Bounds on the spin states of a dimer of σ-, π- and δ-bonded ions with 11 electrons

The cluster has eight orbitals and 11 electrons, with model parameters in eV:
- ions A and B: orbitals σ, π, π′ and δ at ε = 0; U = 1.5, J = 0.3
Each atom has Σ εᵢnᵢ + U Σ nᵢ↑nᵢ↓, plus Kanamori's (U − 5J/2)nᵢnⱼ − 2J Sᵢ·Sⱼ + J(c†ᵢ↑c†ᵢ↓cⱼ↓cⱼ↑ + h.c.) for each pair of its orbitals. The hopping −t Σσ (c†ᵢσ cⱼσ + h.c.) has t = 1.6 for A(σ)–B(σ); t = 0.8 for A(π)–B(π) and A(π′)–B(π′); t = 0.2 for A(δ)–B(δ).

E(S) is this finite model's lowest energy with total spin S, measured from 20.4 eV, the rounded minimum without hopping. Which spin is lowest, and how much of the Hilbert space does a proof need?

Bounds are rounded outwards (lower ones down, upper ones up). Unless stated otherwise, differences and percentages come from the printed numbers.

Write n(s) for an atom with n electrons and spin s. The atomic multiplets used below are
- A and B: 3(3/2) at 1.8; 3(1/2) at 2.7 and 3.6; 4(2) at 3.6; 4(1) at 4.8 and 5.4; 4(0) at 5.4, 6 and 7.2; 5(3/2) at 7.8; 5(1/2) at 8.7 and 9.6; 6(1) at 12.6; 6(0) at 13.2 and 14.4; 7(1/2) at 18; 8(0) at 24

Sort the states of spin S into classes by the multiplet on each atom, merging classes that differ by a symmetry of the bond pattern. If a state's parts have lengths xₖ, then ⟨H⟩ ≥ Σ fₖxₖ² − 2Σ τₖₗxₖxₗ, where fₖ is class k's atomic energy and τₖₗ, for l < k, is the norm of the hopping between two classes. So this comparison matrix's lowest eigenvalue bounds E(S) from below. H also conserves the parity of the electron count in each of {A(σ), B(σ)}, {A(π), B(π)}, {A(π′), B(π′)} and {A(δ), B(δ)}, so each parity sector can have its own matrix, and E(S) is at least the least of their bounds. Numerically a lowest state lies in (even, odd, even, even) for S = 1/2, (even, odd, odd, odd) for S = 3/2 and (odd, odd, odd, even) for S = 5/2. There the matrix has 14 classes for S = 1/2, nine classes for S = 3/2 and two classes for S = 5/2. Hopping within a class lowers f by the amount shown.

class | A B | f | τ to earlier rows, S = 1/2 | τ to earlier rows, S = 3/2 | τ to earlier rows, S = 5/2 | x² at the bound, S = 1/2 | true weight
1 | 6(1) 5(3/2) | 0 | 0.267 within | 0.824 within | 2.19 within | 0.131 | 0.271
2 | 6(0) 5(3/2) | 0.6 | no such state | – | no such state | – | –
3 | 6(1) 5(1/2) | 0.9 | 1.85 to 1, 0.638 within | 1.46 to 1, 1.63 to 2, 1.30 within | no such state | 0.240 | 0.262
4 | 7(1/2) 4(2) | 1.2 | no such state | 0.704 to 1, 1.80 to 2 | 1.96 to 1 | – | –
5 | 6(0) 5(1/2) | 1.5 | 1.75 to 3, 1.39 within | no such state | no such state | 0.192 | 0.169
6 | 6(0) 5(3/2) | 1.8 | no such state | 0.894 to 4 | no such state | – | –
7 | 6(1) 5(1/2) | 1.8 | 1.25 to 1, 0.463 to 3, 0.982 to 5, 0.133 within | 0.843 to 1, 0.800 to 2, 0.925 to 3, 0.995 to 6, 0.412 within | no such state | 0.084 | 0.055
8 | 6(0) 5(1/2) | 2.4 | 1.37 to 3, 0.804 to 5, 0.621 to 7, 0.418 within | no such state | no such state | 0.076 | 0.026
9 | 7(1/2) 4(1) | 2.4 | 1.47 to 1, 0.656 to 3, 1.88 to 5 | 1.26 to 1, 1.32 to 2, 1.63 to 3, 0.803 to 6 | no such state | 0.061 | 0.077
10 | 6(0) 5(1/2) | 2.7 | 1.44 to 7, 1.08 to 8, 1.02 to 9 | no such state | no such state | 0.025 | 0.006
11 | 7(1/2) 4(0) | 3 | 1.80 to 3, 1.30 to 5, 0.652 to 10 | no such state | no such state | 0.036 | 0.032
12 | 7(1/2) 4(1) | 3 | 1.53 to 1, 0.567 to 3, 1.20 to 5, 0.327 to 7, 1.52 to 8, 0.587 to 10 | 1.03 to 1, 0.980 to 2, 1.13 to 3, 0.406 to 6, 1.01 to 7 | no such state | 0.066 | 0.055
13 | 6(0) 5(1/2) | 3.6 | 1.10 to 7, 0.725 to 8, 0.900 to 12, 0.600 within | no such state | no such state | 0.011 | 0.006
14 | 7(1/2) 4(0) | 3.6 | 1.68 to 3, 0.985 to 5, 1.52 to 7, 1.02 to 8, 0.442 to 10, 0.592 to 13 | no such state | no such state | 0.057 | 0.028
15 | 7(1/2) 4(0) | 4.8 | 1.56 to 7, 1.02 to 8, 0.283 to 13 | no such state | no such state | 0.006 | 0.003
16 | 8(0) 3(3/2) | 5.4 | no such state | 1.79 to 4, 1.61 to 9, 0.812 to 12 | no such state | – | –
17 | 8(0) 3(1/2) | 6.3 | 2.03 to 9, 1.30 to 11, 1.17 to 12, 0.883 to 14 | no such state | no such state | 0.011 | 0.008
18 | 8(0) 3(1/2) | 7.2 | 1.80 to 12, 1.18 to 14, 0.566 to 15 | no such state | no such state | 0.004 | 0.002

With their entries unrounded, the matrices' lowest eigenvalues are at least −5.870, −4.764 and −3.083. Next, keep all states below a cut in f. Alone they give an upper bound. Keeping their coupling to the rest, whose own block is replaced by floors from its comparison matrix, gives a lower bound. For S = 1/2 the cuts keep 240, 752 and 968 of 1008 states. The last row is a verified diagonalization, and the others took 3.0 s in all.

method | E(1/2) | E(3/2) | E(5/2)
classes by charge alone | ≥ −4.219 | ≥ −4.300 | ≥ −3.083
classes by multiplet | ≥ −6.592 | ≥ −5.799 | ≥ −3.083
classes by multiplet and parity | ≥ −5.870 | ≥ −5.059 | ≥ −3.083
cut at 1 eV | [−5.579, −1.742] | [−4.676, −2.074] | [−2.957, −2.185]
cut at 3 eV | [−4.130, −3.053] | [−3.803, −3.336] | [−2.957, −2.956]
cut at 6 eV | [−3.945, −3.843] | [−3.798, −3.797] | [−2.957, −2.956]
all states | [−3.9445, −3.9444] | [−3.7979, −3.7978] | [−2.9568, −2.9567]

For S = 1/2 the multiplet bound in the sector shown misses the last row's upper end by 1.9256 eV, or 49% of |E(1/2)|, which measures the gain from hopping. Making the true state's couplings between classes all negative accounts for 6% of the unrounded slack; that part is interference around loops of classes. Finer classes needn't help: for S = 1/2 and 3/2, splitting the charge classes by multiplet lowers the bound. The ground state is a doublet, and the quartet is 146.5 to 146.7 meV higher. Given its upper bound, the rows down to the cut at 3 eV already exclude the other spins shown. Successive intervals from S = 1/2 are in the ratio 1 : 5.74, where a Heisenberg coupling gives 1 : 5/3 and pure double exchange gives equal ones.

With every hopping scaled, the bound by multiplet and parity and a numerical eigenvector give these brackets.

factor | E(1/2) | E(3/2) | E(5/2) | width/|E(1/2)|
0.25 | [−0.604, −0.443] | [−0.715, −0.489] | [−0.675, −0.652] | 36%
0.5 | [−2.172, −1.437] | [−2.056, −1.477] | [−1.455, −1.398] | 51%
1.5 | [−9.704, −6.623] | [−8.149, −6.220] | [−4.735, −4.539] | 47%
2 | [−13.575, −9.355] | [−11.265, −8.675] | [−6.394, −6.130] | 45%